Barta's bound for the XY model on a 16-site fragment of the simple cubic lattice

For 16 spins 1/2, H = Σ (SᵢˣSⱼˣ + SᵢʸSⱼʸ) over 21 bonds: the path 2–3–…–6, 1–4, 2–7, 3–8, 3–11, 4–12, 5–9, 5–13, 6–10, 7–8, 9–10, 11–12, 11–14, 12–13, 12–15, 13–16, 14–15, 15–16. Bound the lowest energy E with total Sᶻ = 0, and the step from E to the lowest energy with Sᶻ = 1.

Bounds are rounded outwards (lower ones down, upper ones up) unless marked “about”, and the stars' minima are rounded down. Errors and the step's range come from the printed bounds.

Rotating the sublattice {1,3,5,7,10,12,14,16} by π about z (Marshall) makes every exchange element −1/2, so E ≥ min Hψ/ψ for any ψ > 0 on the 12,870 configurations with 8 spins down. If a counts antiparallel bonds, ψ = 1 has Hψ/ψ = −0.5a. As a is at most 21 and averages 21×2×8×8/(16×15) = 56/5, −10.5 ≤ E ≤ −5.600.

Take ψ = tᵃ with t = 1.16. Exchanging an antiparallel bond's spins adds −½t^(the change in a) to the diagonal energy. The worst configuration at each a:
a | configurations | down spins of the worst | Hψ/ψ
21 | 2 | {2,4,6,8,9,11,13,15} | −½(4t⁻² + 5t⁻³ + 4t⁻⁴ + 5t⁻⁵ + 3t⁻⁶) ≥ −5.999
19 | 12 | {3,4,6,7,9,11,13,15} | −½(2 + 2t⁻¹ + 4t⁻² + 4t⁻³ + 4t⁻⁴ + 3t⁻⁵) ≥ −6.449
18 | 32 | {1,3,6,7,9,11,13,15} | −½(t + 1 + 2t⁻¹ + 8t⁻² + 6t⁻³) ≥ −6.837
17 | 88 | {3,4,5,7,10,11,13,15} | −½(t + 4 + 2t⁻¹ + 5t⁻² + 4t⁻³ + t⁻⁵) ≥ −6.820
16 | 202 | {1,2,6,8,9,12,13,14} | −½(2t + 3 + 5t⁻¹ + 6t⁻²) ≥ −7.045
15 | 504 | {1,2,6,8,9,11,12,15} | −½(t³ + t² + 2t + 2 + 3t⁻¹ + 6t⁻²) ≥ −7.136
14 | 988 | {1,2,6,8,10,12,13,14} | −½(2t² + 3t + 3 + 4t⁻¹ + 2t⁻²) ≥ −7.053
13 | 1546 | {2,4,5,7,10,12,13,14} | −½(t³ + 3t² + 3t + 2 + 2t⁻¹ + 2t⁻²) ≥ −7.145
12 | 2090 | {3,4,6,7,10,11,12,15} | −½(t⁵ + 3t² + 3t + 2 + t⁻¹ + 2t⁻²) ≥ −6.983
11 | 2556 | {1,2,6,7,10,11,12,13} | −½(t³ + 5t² + 5t) ≥ −7.045
10 | 2316 | {2,3,4,6,10,11,12,15} | −½(t⁵ + t⁴ + 4t² + 3t + t⁻¹) ≥ −6.818
9 | 1208 | {1,4,5,6,7,11,12,13} | −½(t⁵ + 2t⁴ + t³ + t² + 2t + 2) ≥ −6.475
8 | 784 | {2…6,11,12,13} | −½(t⁵ + 2t⁴ + 3t³ + 2t²) ≥ −6.548
7 | 384 | {1…5,11,12,13} | −½(t⁵ + t⁴ + 2t³ + 3t²) ≥ −5.535
6 | 112 | {2…9} | −½(2t⁵ + t⁴ + t + 2) ≥ −4.586
5 | 36 | {2,3,6,7,8,10,11,14} | −½(t⁶ + t⁵ + t⁴ + t³ + t²) ≥ −4.627
4 | 10 | {1,2,3,4,7,8,11,12} | −½(t⁶ + 3t³) ≥ −3.560
So E ≥ −7.145. Raising t worsens the row a = 13, and lowering it a = 15. Numerically, those values of a hold 18% and 13% of the true state's weight.

For comparison, a star of d bonds with Sᶻ = m has its lowest level at −Δ/4 − ½√((d+1)²/4 + (Δ² − 1)m²) if |m| ≤ (d − 1)/2, where Δ = 0 is the zz coupling. Its polarized states, at Δd/4, lie higher. H is the sum of the stars of 1, 2 and 4 bonds around {1,3,5,7,10,12,14,16}, with the minima −2/4, −½√(1.5² − 1×0.5²) and −½√(2.5² − 1×0.5²), so E ≥ −0.5 − 4×0.708 − 3×1.225 = −7.007.

The eigenvector certifies −6.28010 ≤ E ≤ −6.28009. Barta's and Rayleigh's bounds, each optimized, with parameters counted after symmetry and errors relative to that upper end:
  tᵃ (1 parameter): −7.137 (14%) and −6.045 (3.7%)
  a factor per bond (10 parameters, 0.1 s): −6.799 (8.3%) and −6.114 (2.6%)
  + pairs at distance 2 (25 parameters, 0.2 s): −6.503 (3.5%) and −6.259 (0.34%)
  + all pairs (43 parameters, 0.7 s): −6.413 (2.1%) and −6.2738 (0.10%)
Rayleigh's best t is about 1.192, and at its unrounded value Barta's bound is about −7.4.

With 7 spins down, such functions give [−6.298, −6.161]. So by them alone the step lies between −6.298 + 6.2738 = −0.0242 and −6.161 + 6.413 = 0.252, which doesn't even show its sign. That sector's eigenvector certifies [−6.16483, −6.16482], and the two eigenvectors narrow the difference to [0.11526, 0.11528].